A band-filling lower bound for the infinite-U Hubbard model on the star lattice at n = 1/3

Spin-½ electrons move on an infinite two-dimensional lattice with sites A, B, C, D, E and F in each cell, and the operators c are projected so that no site is doubly occupied. Each cell's bonds, with the far end's cell offset in brackets, are of two types:
  α (in triangles): A–B, A–C, B–C, D–E, D–F, E–F
  β (between triangles): A–D, E–B(1,0), F–C(0,1)
Each site has three bonds.

  H = −Σ_bonds t T_ij,

with T_ij = Σ_σ (c†_iσ c_jσ + h.c.) and n_i = n_i↑ + n_i↓. Here t = 1. There are n = 1/3 electrons per site, or 2 per cell, and e is the ground-state energy per site. How well does Pauli's principle for the projected operators bound e?

Bounds are rounded outwards (lower ones down, upper ones up), and a tiny safety margin can shift even round values. Gaps and percentages come from the printed numbers.

All sites are equivalent, so a ground state averaged over lattice symmetries and spin rotations has ⟨n_iσ⟩ = 1/6. The projected operators obey {c_iσ, c†_jσ} = δ_ij (1 − n_i,−σ), so a level ε of the hopping matrix holds at most 5/6 of an electron of each spin. For any μ,
  e ≥ (1/3)μ + 2 avg f(ε), with f = min(0, τ) and τ = (5/6)(ε − μ),
where avg is the mean over the levels.

At wave vector k the levels solve ε⁶ − 9ε⁴ + 4ε³ + (18 − 2 cos k₁ − 2 cos k₂ − 2 cos(k₁ − k₂))ε² − (12 − 4 cos k₁ − 4 cos k₂ − 4 cos(k₁ − k₂))ε = 0. Let w sum the products of t over the walks of j steps from A to each site. By j:
    1: 1 on B, C, D. Σw² = 3.
    2: 3 on A; 1 on E(−1,0), F(0,−1), B, C, E, F. Σw² = 15.
    3: 5 on B, C, D; 2 on A; 1 on D(−1,0), E(−1,0), F(−1,0), D(0,−1), E(0,−1), F(0,−1), E, F, C(0,1), B(1,0). Σw² = 89.
    4: 15 on A; 8 on B, C; 7 on E(−1,0), F(0,−1), E, F; 4 on D; 2 on D(−1,0), F(−1,0), D(0,−1), E(0,−1); 1 on A(−1,0), C(−1,1), A(0,−1), A(0,1), B(0,1), C(0,1), B(1,−1), A(1,0), B(1,0), C(1,0). Σw² = 591.
    5: 30 on B, C; 29 on D; 20 on A; 12 on 4 sites; 10 on 4 sites; 9 on C(0,1), B(1,0); 2 on 8 sites; 1 on 12 sites. Σw² = 4223.
    6: 89 on A; 62 on B, C; 50 on 4 sites; 44 on D; 24 on 4 sites; 16 on C(0,1), B(1,0); 12 on 8 sites; 3 on 8 sites; 2 on 6 sites; 1 on 12 sites. Σw² = 31621.
The moment M_j = avg ε^j is (−1)^j w at the start, and M_2j = Σw². These and longer walks give M_1 = 0, M_2 = 3, M_3 = −2, M_4 = 15, M_5 = −20, M_6 = 89, M_7 = −168 and M_8 = 591.

A site's |t| add up to 3, so x = ε/3 lies in [−1, 1], and any polynomial p(x) ≤ f there gives a bound. It suffices that p ≤ 0 and p ≤ τ, which exact root isolation confirms. The mean of x^j is M_j/3^j.
  μ = −3: τ = (5/6)ε + 2.5, p = −0.001, and −1 + 2(−0.001) gives e ≥ −1.0020.
  μ = −2: τ = (5/6)ε + 5/3, p = −0.59x⁴ + 0.404x³ + 0.077x² − 0.05x − 0.01, and −2/3 + 2(−0.01 + 0.077 × 1/3 + 0.404 × (−2/27) − 0.59 × 5/27) gives e ≥ −0.9138.
  μ = −2.3: τ = (5/6)ε + 23/12, p = −0.66x⁶ + 0.449x⁵ + 0.278x⁴ − 0.189x³ − 0.024x² + 0.018x − 0.003, and −23/30 + 2(−0.003 − 0.024 × 1/3 − 0.189 × (−2/27) + 0.278 × 5/27 + 0.449 × (−20/243) − 0.66 × 89/729) gives e ≥ −0.8928.
For the last, with each entry rounded from its exact value:
ε | τ | f | p
−3 | −0.583 | −0.583 | −0.687
−2.25 | 0.042 | 0 | −0.086
−1.5 | 0.667 | 0 | −0.001
−0.75 | 1.292 | 0 | −0.006
0 | 1.917 | 0 | −0.003
0.75 | 2.542 | 0 | −0.002
1.5 | 3.167 | 0 | −0.003
2.25 | 3.792 | 0 | −0.006
3 | 4.417 | 0 | −0.131

Upper bounds come from trial states. Uncorrelated sites, filled at random, have energy 0. A Fermi sea with one fixed spin direction on each site (a net spin of 0.17 per site) gives e ≤ −0.7412. Separate strips holding 17/18 of the bonds, in matrix-product states of bond dimension 50, give e ≤ −0.7367. A gap is the distance from a lower bound to −0.7412, relative to the energy 0.7412 gained over the uncorrelated sites.

Higher degrees use longer walks:
highest degree allowed | μ | lower bound | gap | seconds
2 | −3 | −1.0020 | 35% | 0.1
4 | −2 | −0.9138 | 23% | 0.1
6 | −2.3 | −0.8928 | 20% | 0.1
8 | −2.14 | −0.8819 | 19% | 0.1
12 | −2.1 | −0.8736 | 18% | 0.2
16 | −2.1 | −0.8712 | 18% | 0.3
24 | −2.03 | −0.8680 | 17% | 1

Without the projection, the degree-24 bound on the free band is −0.8978, a gap of 21%. The table's last row closes 19% of that.

Anderson's bound instead spreads one cell of H − μN over equivalent terms of an operator h on the sites A00 D00 E00 F00 C01 B10, numbered from 1, and takes its lowest level over all particle numbers. Sites are named by position, so B10 is site B of cell (1,0). The best weights, at μ = −1.06, round to
  h = −6(T_23 + T_24 + T_34)/3 − 3(T_12 + T_36 + T_45)/3 + 0.18(n_1 + n_5 + n_6)/3 + 6.18(n_2 + n_3 + n_4)/3.
With 0, 1, 2, … electrons the lowest levels are about 0.00, −2.35, −2.842, −2.802, −2.34, 0.14, 6.36. The proved minimum gives e ≥ [−2.8424 − 1.06 × 2]/6 ≥ −0.8271.
Below, n varies, and new upper bounds are from mean-field states.
n | no projection | degree 24 | cluster | upper bound
1/8 | −0.3601 | −0.3590 | −0.3751 | −0.3445
1/4 | −0.6919 | −0.6849 | −0.6807 | −0.6157
1/3 | −0.8978 | −0.8680 | −0.8271 | −0.7412
1/2 | −1.2347 | −1.1120 | −0.9027 | −0.7412
3/4 | −1.4943 | −0.8585 | −0.6702 | −0.4857
7/8 | −1.4952 | −0.4939 | −0.3751 | −0.2499
The cluster beats the degree-24 bound at n = 1/4, 1/3, 1/2, 3/4 and 7/8.

Result: −0.8271 ≤ e ≤ −0.7412, a gap of 12%. The lower bound comes from the cluster, as worked above.